A spin glass with unequal bonds on the NbO net, repeating every 24 sites

The infinite NbO net consists of the integer points (x, y, z) with one or two odd coordinates, with metric R² = x² + y² + z². Spins σ = ±1 have H = −Σ J σσ′, with bonds on the pairs at R² = 1. The couplings have periods (2,2,2), (2,−2,2) and (−2,2,2). A cell's sites are a (1,0,0), b (0,1,0), c (2,−1,1), d (0,0,1), e (1,0,1), f (0,1,1), g (2,1,1), h (−1,2,1), i (1,2,1), j (1,−1,2), k (1,0,2), l (3,0,2), m (−1,1,2), n (0,1,2), o (1,1,2), p (2,1,2), q (1,2,2), r (0,3,2), s (0,0,3), t (2,0,3), u (2,1,3), v (0,2,3), w (1,2,3), x (1,1,4). Two letters name a bond, which may cross into the next cell. Unless listed, J = 1.

Sample 1: J = −1 on du, lm, no, vw; J = 2 on ft, gr, hk, hs, il, iq, jq, lw, mp, ru; J = −3 on df, ek; J = 3 on ae, ah, bj, gp, gs, gv, is.
Sample 2: J = −1 on bc, ft, gv, hs, ht, il, op, oq, rx; J = 2 on ae, cn, cv, df, dw, fn, jk, lw, mn, qw; J = −3 on it; J = 3 on bf, cs, ek, gp, iq, is, mp, vw.
Sample 3: J = −1 on ae, am, du, dw, fn, ft, hs, is, lx, mp, ru, tu; J = −2 on ax, bc, bf, cs, it; J = 2 on cn, hk, no; J = −3 on ek, ht, jk, pu; J = 3 on ah, bj, df, ev, gp, il, ko, op, rx.
Sample 4: J = −1 on du, ek, gr, mp, tu; J = −2 on ht, lw; J = 2 on am, bj, cv, ev, ft, hs, il, iq, is, it, rx, vw; J = −3 on op, qw; J = 3 on ae, ax, bf, cs, df, gs, lm, mn, no.

Bound each sample's ground-state energy per cell, E₀, over all configurations of the infinite lattice.

Per cell, E = −S + 2W, where S is the sum of the strengths |J|, and W is that sum over the broken (positive) terms. A loop with a negative product of J is frustrated: it must break a bond. If such loops are weighted so that those through each term add to at most its strength, their total weight is at most W. Those tried here repeat no letter, and loops must close in the infinite lattice.

Sample 1 has S = 76. Its shortest candidates have 6 terms (aedfbx, aedupm, bcvekj, bcvwlx, bfdwqj, cnmlis, cnokhs, dekonf, dupoqw, durxlw, ekopgv, fnoqit, grjqwv, ilmput), and the best weights give W ≥ 6. Breaking cn, de, dw, ev, it, vw in every cell would pay for these, but gives amnoqjrx no break. Allowing up to 8, 10, 12 terms (76, 270, 1114 candidates) gives 43/6, 15/2, 8.
The certificate puts weight 1 on cnmlis, fnoqit, aedfbjqish; 1/2 on bcvwlx, bcvekj, durxlw, ekopgv, grjqwv, aekjrupm, aekopgrx, durgsilw, aekhsgrupm, aekhsilwqjbx. So E₀ ≥ −76 + 2·8 = −60.
Setting σ = +1 only on d breaks de, dw, ek, lm, no, vw, so W = 8 and E₀ = −60. The shortest loops proved 75% of W. A ground state can break terms with spare strength only at zero density, and here these are ah, bj, df, ft, gp, gs, gv, hk, ht, mp, tu.

Sample 2 has S = 76. Its shortest candidates have 6 terms (ahsgpm, bcsiqj, bcvekj, bcvwlx, bftilx, cnmlis, cnokhs, cnoqwv, durxlw, fnoqit, gpmlwv, grjkhs, grjqwv, iqjrut), and the best weights give W ≥ 6. Breaking bc, gs, gv, il, no, ru in every cell would pay for these, but gives ahscvwlx no break. Allowing up to 8 terms (70 candidates) gives 8.
The certificate puts weight 1 on bftilx, cnoqwv, ahtiqjrx, bcsiqwdf, cnmputis, dfnmpgvw, dekhsgru, ekopmlwv. So E₀ ≥ −76 + 2·8 = −60.
Setting σ = +1 only on t breaks bc, gv, hs, il, op, oq, rx, tu, so W = 8 and E₀ = −60. The shortest loops proved 75% of W. Strength is spare on ae, am, bf, bj, cs, cv, ek, fn, gp, iq, is, jk, lw.

Sample 3 has S = 82. Its shortest candidates have 6 terms (aedfbx, aedupm, ahsgpm, bcsiqj, bcvekj, dupoqw, ekopgv, fnoqit, gpmlwv, gpoqis, hkoput, iqjrut), and the best weights give W ≥ 7. Breaking bx, cv, dw, gv, iq, mp, tu in every cell would pay for these, but gives ahkopurx no break. Allowing up to 8 terms (62 candidates) gives 9.
The certificate puts weight 1 on bcvekj, ahkopurx; 1/2 on ahsgpm, dupoqw, ekopgv, fnoqit, hkoput, ahtiqjrx, aedftilx, aekjbcnm, bjkevwlx, bfdevgrx, bfnmpgrj, bcsgpudf, cnopuths, ekhtilwv. So E₀ ≥ −82 + 2·9 = −64.
Setting σ = −1 only on b, c, g, k, l, m, n, o, p, q, r, w, and reversing all spins with each step of (2,−2,2), breaks ae, cv, du, gv, iq, mp, ru, tu, vw, so W = 9 and E₀ = −64. The shortest loops proved 78% of W. Strength is spare on ah, bf, bj, cn, cs, df, dw, gp, ht, il, is, jk, jq, ko, lm, no, qw, rx.

Sample 4 has S = 84. Its shortest candidates have 6 terms (aevgrx, ahsgpm, ahtfnm, bcvekj, bcvwlx, bfdwqj, bfthkj, cnoqwv, dekonf, dfnmlw, dupoqw, gpoqis, grjkhs, grxlis, hkoput, iqjrut), and the best weights give W ≥ 7. Breaking bc, fn, gr, hk, jq, mp, oq in every cell would pay for these, but gives ahscvwlx no break. Allowing up to 8 terms (82 candidates) gives 8.
The certificate puts weight 1 on ahsgpm, aevgrx, bfdwqj, bfthkj, bcvwlx, dekonf, aevwqonm, cnopuths. So E₀ ≥ −84 + 2·8 = −68.
Setting σ = +1 only on j, k, l, m, n, o, r, s, t, v, w, and reversing all spins with each step of (2,2,2), (2,−2,2) or (−2,2,2), breaks ah, bc, fn, gr, ht, jq, oq, so W = 8 and E₀ = −68. The shortest loops proved 88% of W. Strength is spare on ae, ax, bf, cs, cv, df, du, ft, gs, il, iq, is, it, jr, lm, lw, mn, op, qw, ru, rx.

All this took 2 s.